Delsarte–Yudin bounds for 18 axes on ℝP³ with the soft-core repulsion 1/(1 + (r/0.6)³)

N = 18 undirected axes in ℝ⁴ act as classical particles. Two at an angle θ have the distance r = sin θ. (As unit quaternions they are orientations of a rigid body, and θ is half the rotation angle.) The energy E sums 1/(1 + (r/0.6)³) over all 153 pairs, and E₀ is its minimum. Particles may coincide.

Bounds, including those on the energy's second difference in N, are rounded outwards (lower ones down, upper ones up). Gaps and the slack on the trial come from the printed bounds, and shares of the slack are rounded so that they add up.

Write 1/(1 + (r/0.6)³) as f(t), with t = cos²θ. The zonal polynomials of ℝP³ are P₁ = (4t − 1)/3, P₂ = (16t² − 12t + 1)/5, P₃ = (64t³ − 80t² + 24t − 1)/7, P₄ = (256t⁴ − 448t³ + 240t² − 40t + 1)/9, P₅ = (1024t⁵ − 2304t⁴ + 1792t³ − 560t² + 60t − 1)/11, … By the addition theorem, each structure factor S_k = 1 + (1/9) Σ_pairs P_k(t) is a sum of squares. For h = Σ c_k P_k,
E = 162 c₀ − 9 h(1) + Σ_pairs (f − h) + 9 Σ_(k≥1) c_k S_k,
so E₀ ≥ 162 c₀ − 9 h(1) if h ≤ f and c₁, c₂, … ≥ 0. Numerically f = 0.289 + 0.455 P₁ + 0.250 P₂ + 0.0688 P₃ − 0.00774 P₄ − 0.0220 P₅ − 0.0160 P₆ + … The negative P₄ term rules out h = f.

Linear programs find h, and interval arithmetic proves h ≤ f. The dual optimum (uncertified) gives a particle w partners at each contact point t, and its first negative S_k shows the least degree worth trying next.
degree | t (w) with w ≥ 0.01 | f(t) | lower bound | next S_k ≤ −0.002 (k ≤ 20) | seconds
1 | 0.206 (17) | 0.234 | 35.77 | S₂ = −1.7 | 0.06
2 | 0 (7.2), 0.357 (9.8) | 0.178, 0.295 | 37.556 | S₅ = −0.46 | 0.04
5 | 0.01 (7.6), 0.365 (9.4) | 0.18, 0.299 | 37.5891 | – | 0.05

The best of 300 descents has, numerically, the same distances around every particle. Its pairs lie at t = 0 (×45), 0.027 (×18), 1/4 (×36), 0.391 (×36), 0.441 (×18), where f = 0.1776, 0.1837, 0.2496, 0.3125, 0.3407 (at the unrounded t). Its S_k start 0, 0.0066, 0.59, 2.4, 0.068, 1.1. Its verified energy gives 37.5891 ≤ E₀ ≤ 37.6670. Random positions average 44.183, so the correlation energy (the amount that the upper bound saves) is 6.516. Relative to the correlation energy, the gap is 29% at degree 1, 1.7% at 2 and 1.2% at 5.

A short certificate is exactly
h = 0.27586 + 0.3721 P₁ + 0.1327 P₂ + 0.0084 P₅,
with h ≤ f proved on 12 subintervals. It has h(1) = 0.78906 against f(1) = 1, so E₀ ≥ 37.5877. Its slack on the trial is 0.0793. From unrounded values, the S_k supply 16.4% of that, including S₂ (9.9%) and S₅ (6.5%). The table shares out the rest, assigning the trial's pairs to the nearest local minimum of f − h.
t | P₁, P₂, P₅ | f | h | pairs | share of slack
0.011 | −0.319, 0.174, −0.037 | 0.18007 | 0.18006 | 63 | 2.7%
0.365 | 0.153, −0.25, −0.075 | 0.29916 | 0.29915 | 90 | 80.9%
1 | 1, 1, 1 | 1.00000 | 0.78906 | 0 | 0%

The same h gives E₀ ≥ 0.13793N² − 0.39453N for every N.
N | lower | upper
16 | 28.997 | 29.114
17 | 33.154 | 33.273
18 | 37.5877 | 37.6670
19 | 42.296 | 42.422
20 | 47.281 | 47.402
With the best bounds for 18, this puts E₀(19) − 2E₀(18) + E₀(17) between 0.11 and 0.52.